Anticommuting sets for a compass model in a field on an infinite chain with bonds up to third neighbours

Each site has a spin ½ with Pauli matrices X, Y, Z, and a string is a product of these. H is the sum of h over all shifts of the site numbers. Enclose the ground-state energy per site, e₀, for
  (a) h = −X₁X₂ − Z₁Z₃ − Y₁Y₄ − Z₁
  (b) h = −Y₁Y₂ − X₁X₃ − Z₁Z₄ − Z₁
  (c) h = −X₁X₂ − 3Y₁Y₃ − Z₁Z₄ − Y₁

Bounds are rounded outwards (lower ones down, upper ones up). Percentages come from the rounded numbers as printed.

(a) Giving each term its own lowest eigenvalue, e₀ ≥ −4. After averaging the state over shifts, a string and its shifts have the same mean. These terms anticommute:
  X₁X₂ with Z₁Z₃, Y₁Y₄, Z₁, Z₂Z₄, Y₂Y₅, Z₂
  Z₁Z₃ with Y₁Y₄, X₂X₃, X₃X₄, Y₃Y₆
  Y₁Y₄ with Z₁, Z₂Z₄, X₃X₄, X₄X₅, Z₄Z₆, Z₄
A sum Σ aP of mutually anticommuting strings squares to Σ a², so it is at least −√(Σ a²). Splitting the terms into such groups,
  −X₁X₂ − Z₁Z₃ − Y₁Y₄ ≥ −√(1 + 1 + 1) = −√3
  −Z₁ ≥ −1
and e₀ ≥ −1 − √3 ≥ −2.7321.

Putting a = ⟨P⟩ gives Σ⟨P⟩² ≤ 1 on any such set. These inequalities can be added with weights, even where the sets overlap. The weighted sets
  1 × {X₁X₂, Z₁Z₃, Y₁Y₄}
  1 × {X₁X₂, Y₁Y₄, Z₁}
add up to 2⟨X₁X₂⟩² + ⟨Z₁Z₃⟩² + 2⟨Y₁Y₄⟩² + ⟨Z₁⟩² ≤ 2. By Cauchy–Schwarz, with each squared coupling divided by its coefficient in that sum,
  ⟨h⟩² ≤ 2·(1/2 + 1 + 1/2 + 1) = 6,
so e₀ ≥ −√6 ≥ −2.4495.

For an upper bound, start from the state with Z₁ = Z₂ = 1, repeated every two sites. With c = cos θ and s = sin θ, U = exp(iθG/2) has U†PU = cP + i·sPG if P anticommutes with G. Apply U, with all its repeats, in turn for
  G = X₂Y₃, c₁ = 40/41, s₁ = −9/41
  G = X₁Y₂, c₂ = 40/41, s₂ = −9/41
  G = X₁Y₄, c₃ = 40/41, s₃ = 9/41
Only products of the fixed strings have nonzero means in the starting state, so ⟨X₁X₂⟩ = −c₁s₂c₃ = 14400/68921, ⟨Z₁Z₃⟩ = ⟨Z₂Z₄⟩ = c₁²c₂²c₃² + c₁s₁s₂²c₃s₃ = 2430400/2825761, ⟨Y₁Y₄⟩ = c₁c₂s₃ = 14400/68921, ⟨Z₁⟩ = ⟨Z₂⟩ = c₁c₂c₃ = 64000/68921, ⟨X₂X₃⟩ = −s₁c₂c₃ = 14400/68921, ⟨Y₂Y₅⟩ = 0. The terms of h and of its shift by 1 give e₀ ≤ [−14400/68921 − 2430400/2825761 − 14400/68921 − 64000/68921 − 14400/68921 − 2430400/2825761 − 64000/68921]/2 ≤ −2.1020.

Hence −2.4495 ≤ e₀ ≤ −2.1020, a gap of 17% of the trial energy's depth below the spectrum's mean (at 0). A ring of 12 sites gives −2.170 (uncertified).

(b) Term by term, e₀ ≥ −4. These terms anticommute:
  Y₁Y₂ with X₁X₃, Z₁Z₄, Z₁, X₂X₄, Z₂Z₅, Z₂
  X₁X₃ with Z₁Z₄, Z₁, Y₂Y₃, Y₃Y₄, Z₃Z₆, Z₃
  Z₁Z₄ with X₂X₄, Y₃Y₄, Y₄Y₅, X₄X₆
Grouping the terms,
  −Y₁Y₂ − X₁X₃ − Z₁Z₄ ≥ −√(1 + 1 + 1) = −√3
  −Z₁ ≥ −1
and e₀ ≥ −1 − √3 ≥ −2.7321.

The weighted sets
  1 × {Y₁Y₂, X₁X₃, Z₁}
  1 × {Y₁Y₂, X₁X₃, Z₁Z₄}
add up to 2⟨Y₁Y₂⟩² + 2⟨X₁X₃⟩² + ⟨Z₁Z₄⟩² + ⟨Z₁⟩² ≤ 2. By Cauchy–Schwarz,
  ⟨h⟩² ≤ 2·(1/2 + 1/2 + 1 + 1) = 6,
so e₀ ≥ −√6 ≥ −2.4495.

For an upper bound, start from the state with Z₁ = Z₂ = 1, repeated every two sites. Apply U, with all its repeats, in turn for
  G = X₁Y₂, c₁ = 40/41, s₁ = 9/41
  G = X₂Y₃, c₂ = 40/41, s₂ = 9/41
Then ⟨Y₁Y₂⟩ = s₁c₂ = 360/1681, ⟨X₁X₃⟩ = c₁s₁c₂s₂ = 129600/2825761, ⟨Z₁Z₄⟩ = ⟨Z₂Z₅⟩ = c₁²c₂² = 2560000/2825761, ⟨Z₁⟩ = ⟨Z₂⟩ = c₁c₂ = 1600/1681, ⟨Y₂Y₃⟩ = c₁s₂ = 360/1681, ⟨X₂X₄⟩ = 0. The terms of h and of its shift by 1 give e₀ ≤ [−360/1681 − 129600/2825761 − 2560000/2825761 − 1600/1681 − 360/1681 − 2560000/2825761 − 1600/1681]/2 ≤ −2.0948.

Hence −2.4495 ≤ e₀ ≤ −2.0948, a gap of 17% of the trial energy's depth below the spectrum's mean (at 0). A ring of 12 sites gives −2.157.

(c) Term by term, e₀ ≥ −6. These terms anticommute:
  X₁X₂ with Y₁Y₃, Z₁Z₄, Y₁, Y₂Y₄, Z₂Z₅, Y₂
  Y₁Y₃ with Z₁Z₄, X₂X₃, X₃X₄, Z₃Z₆
  Z₁Z₄ with Y₁, Y₂Y₄, X₃X₄, X₄X₅, Y₄Y₆, Y₄
Grouping the terms,
  −X₁X₂ − 3Y₁Y₃ − Z₁Z₄ ≥ −√(1 + 9 + 1) = −√11
  −Y₁ ≥ −1
and e₀ ≥ −1 − √11 ≥ −4.3167.

The weighted sets
  3 × {X₁X₂, Y₁Y₃, Z₁Z₄}
  1 × {X₁X₂, Z₁Z₄, Y₁}
add up to 4⟨X₁X₂⟩² + 3⟨Y₁Y₃⟩² + 4⟨Z₁Z₄⟩² + ⟨Y₁⟩² ≤ 4. By Cauchy–Schwarz,
  ⟨h⟩² ≤ 4·(1/4 + 9/3 + 1/4 + 1) = 18,
so e₀ ≥ −3√2 ≥ −4.2427.

For an upper bound, take the state with Y₁ = Y₂ = 1, repeated every two sites. Only products of the fixed strings have nonzero means, so ⟨X₁X₂⟩ = ⟨Z₁Z₄⟩ = ⟨X₂X₃⟩ = ⟨Z₂Z₅⟩ = 0, ⟨Y₁Y₃⟩ = ⟨Y₂Y₄⟩ = 1. The terms of h and of its shift by 1 give e₀ ≤ [−3 − 1 − 3 − 1]/2 = −4.

Hence −4.2427 ≤ e₀ ≤ −4, a gap of 6.1% of the trial energy's depth below the spectrum's mean (at 0). A ring of 12 sites gives −4.072.